One electron in CH₆¹¹⁺, with neighbouring nuclei 0.5 bohr apart

Nuclei of charges 6, 1, 1, 1, 1, 1 and 1 are fixed with the last six 0.5 bohr from the first, along ±x, ±y and ±z. In atomic units and in the continuum, an electron has h = −∇²/2 − Σ Zₖ/rₖ. Bound its lowest level E.

Final and intermediate bounds are rounded outwards (lower ones down, upper ones up), with their coefficients rounded in the safe direction and distances between nuclei down. Gaps come from the printed bounds.

1. The united atom. With kinetic shares 1/2, 1/12, 1/12, 1/12, 1/12, 1/12, 1/12, h is an average of atoms of charge 12, so E ≥ −12²/2 = −72.

2. One function on each nucleus. With K = (κ² − ∇²)/2, each 1/rₖ is K/κ on e^(−κrₖ) and at most K/(2κ) on its K-orthogonal complement (Coulomb Sturmians). In K's inner product their normalized overlap is S = (1 + κd)e^(−κd) at distance d. So h's nth level is at least −κ²/2 if Σ Zₖ + λₙ ≤ 2κ, where λₙ is the nth largest eigenvalue of SₖₗZₗ.
At κ = 9.03, S is at most 0.0604 (d = 0.5), 0.0125 (d = 0.5√2) and 0.0013 (d = 1), and λ₁ is at most the largest row sum with the weights 1, 0.073, 0.073, 0.073, 0.073, 0.073, 0.073:
nucleus 1: 6 + 0.438·0.0604 ≤ 6.027
nuclei 2, 3, 4, 5, 6 and 7: 1 + (6·0.0604 + 0.292·0.0125 + 0.073·0.0013)/0.073 ≤ 6.016
As 12 + 6.027 ≤ 2·9.03, E ≥ −9.03²/2 ≥ −40.78.

3. A ball around each nucleus. For any vector field F, −∇² ≥ div F − F². Take F outward, of size Z(1 − x²) with x = r/a, in disjoint balls of radius a, and zero outside. In a ball that leaves the potential −W, with W ≤ Z²(1 − x²)²/2 + 2Zx/a + Σ Zₖ/(dₖ − ax), summed over the other nuclei at distances dₖ. That sum is convex, so it lies below its chord. The resulting quartic is convex for x ≥ 0.6, and below that x² − x⁴/2 ≥ 0.82x². Outside the balls the attraction is harmonic, so it peaks on a surface, where it's below W. Hence E ≥ −max W.
Nucleus 1, a = 0.3: the chord runs from 6/0.5 = 12 to 6/0.2 = 30, so
W ≤ 30 + 58x − 36x² + 18x⁴ ≤ max(30 + 0.6·58 − 0.36·29.52, 70) = 70.
Nuclei 2, 3, 4, 5, 6 and 7, a = 0.2: the chord runs from 6/0.5 + 4/0.7071 + 1 ≤ 18.66 to 6/0.3 + 4/0.5071 + 1/0.8 ≤ 29.14, so
W ≤ 19.16 + 20.48x − x² + x⁴/2 ≤ max(19.16 + 0.6·20.48 − 0.36·0.82, 39.14) = 39.14.
So E ≥ −70.

4. A trial state. Put e^(−s) at nucleus 1, with s = 6r. Its kinetic energy is (1/2)·6², and its potential is 6·v(s), with v = 1/s − (1/s + 1)e^(−2s).
Charge 6 at the centre: v = 1.
Charge 6 at distance 0.5: s = 3 and v ≥ 0.33002.
So E ≤ (1/2)·6² − 6·(6 + 6·0.33002) ≤ −29.88.

Result: −40.78 ≤ E ≤ −29.88. Relative to the trial state's total binding, 29.88, the gaps are 141% (united atom), 36.5% (Sturmians) and 134% (balls). The nuclei repel by 36/0.5 + 12/(0.5√2) + 3 ≥ 91.97, so the total is at least 51.19, above the −18 of separated nuclei.

Second case. Nuclei of charges 6, 1, 1, 1, 1, 1 and 1 are fixed with the last six 1.2 bohr from the first, along ±x, ±y and ±z.

1. The united atom. As in the last case.

2. A ball around each nucleus.
Nucleus 1, a = 0.72: the chord runs from 6/1.2 = 5 to 6/0.48 = 12.5, so
W ≤ 23 + 24.17x − 36x² + 18x⁴ ≤ max(23 + 24.17²/(4·29.52), 29.17) = 29.17.
Nuclei 2, 3, 4, 5, 6 and 7, a = 0.48: the chord runs from 6/1.2 + 4/1.697 + 1/2.4 ≤ 7.774 to 6/0.72 + 4/1.217 + 1/1.92 ≤ 12.15, so
W ≤ 8.274 + 8.543x − x² + x⁴/2 ≤ max(8.274 + 0.6·8.543 − 0.36·0.82, 16.317) ≤ 16.32.
So E ≥ −29.17.

3. A trial state. Put e^(−s) at nucleus 1, with s = 6r. Its kinetic energy is (1/2)·6², and its potential is 6·v(s), with v = 1/s − (1/s + 1)e^(−2s).
Charge 6 at the centre: v = 1.
Charge 6 at distance 1.2: s = 7.2 and v ≥ 0.13888.
So E ≤ (1/2)·6² − 6·(6 + 6·0.13888) ≤ −22.99.

Result: −29.17 ≤ E ≤ −22.99. Relative to the trial state's total binding, 22.99, the gaps are 213% (united atom) and 26.9% (balls). The nuclei repel by 36/1.2 + 12/(1.2√2) + 3/2.4 ≥ 38.32, so the total is at least 9.15, above the −18 of separated nuclei.

Third case. Nuclei of charges 6, 1, 1, 1, 1, 1 and 1 are fixed with the last six 2 bohr from the first, along ±x, ±y and ±z.

1. The united atom. As in the last case.

2. A ball around each nucleus.
Nucleus 1, a = 1.2: the chord runs from 6/2 = 3 to 6/0.8 = 7.5, so
W ≤ 21 + 14.5x − 36x² + 18x⁴ ≤ max(21 + 14.5²/(4·29.52), 17.5) ≤ 22.79.
Nuclei 2, 3, 4, 5, 6 and 7, a = 0.8: the chord runs from 6/2 + 4/2.828 + 1/4 ≤ 4.665 to 6/1.2 + 4/2.028 + 1/3.2 ≤ 7.285, so
W ≤ 5.165 + 5.12x − x² + x⁴/2 ≤ max(5.165 + 0.6·5.12 − 0.36·0.82, 9.785) ≤ 9.79.
So E ≥ −22.79.

3. A trial state. Put e^(−s) at nucleus 1, with s = 6r. Its kinetic energy is (1/2)·6², and its potential is 6·v(s), with v = 1/s − (1/s + 1)e^(−2s).
Charge 6 at the centre: v = 1.
Charge 6 at distance 2: s = 12 and v ≥ 0.083333.
So E ≤ (1/2)·6² − 6·(6 + 6·0.083333) ≤ −20.99.

Result: −22.79 ≤ E ≤ −20.99. Relative to the trial state's total binding, 20.99, the gaps are 243% (united atom) and 8.6% (balls). The nuclei repel by 36/2 + 12/(2√2) + 3/4 ≥ 22.99, so the total is at least 0.2, above the −18 of separated nuclei.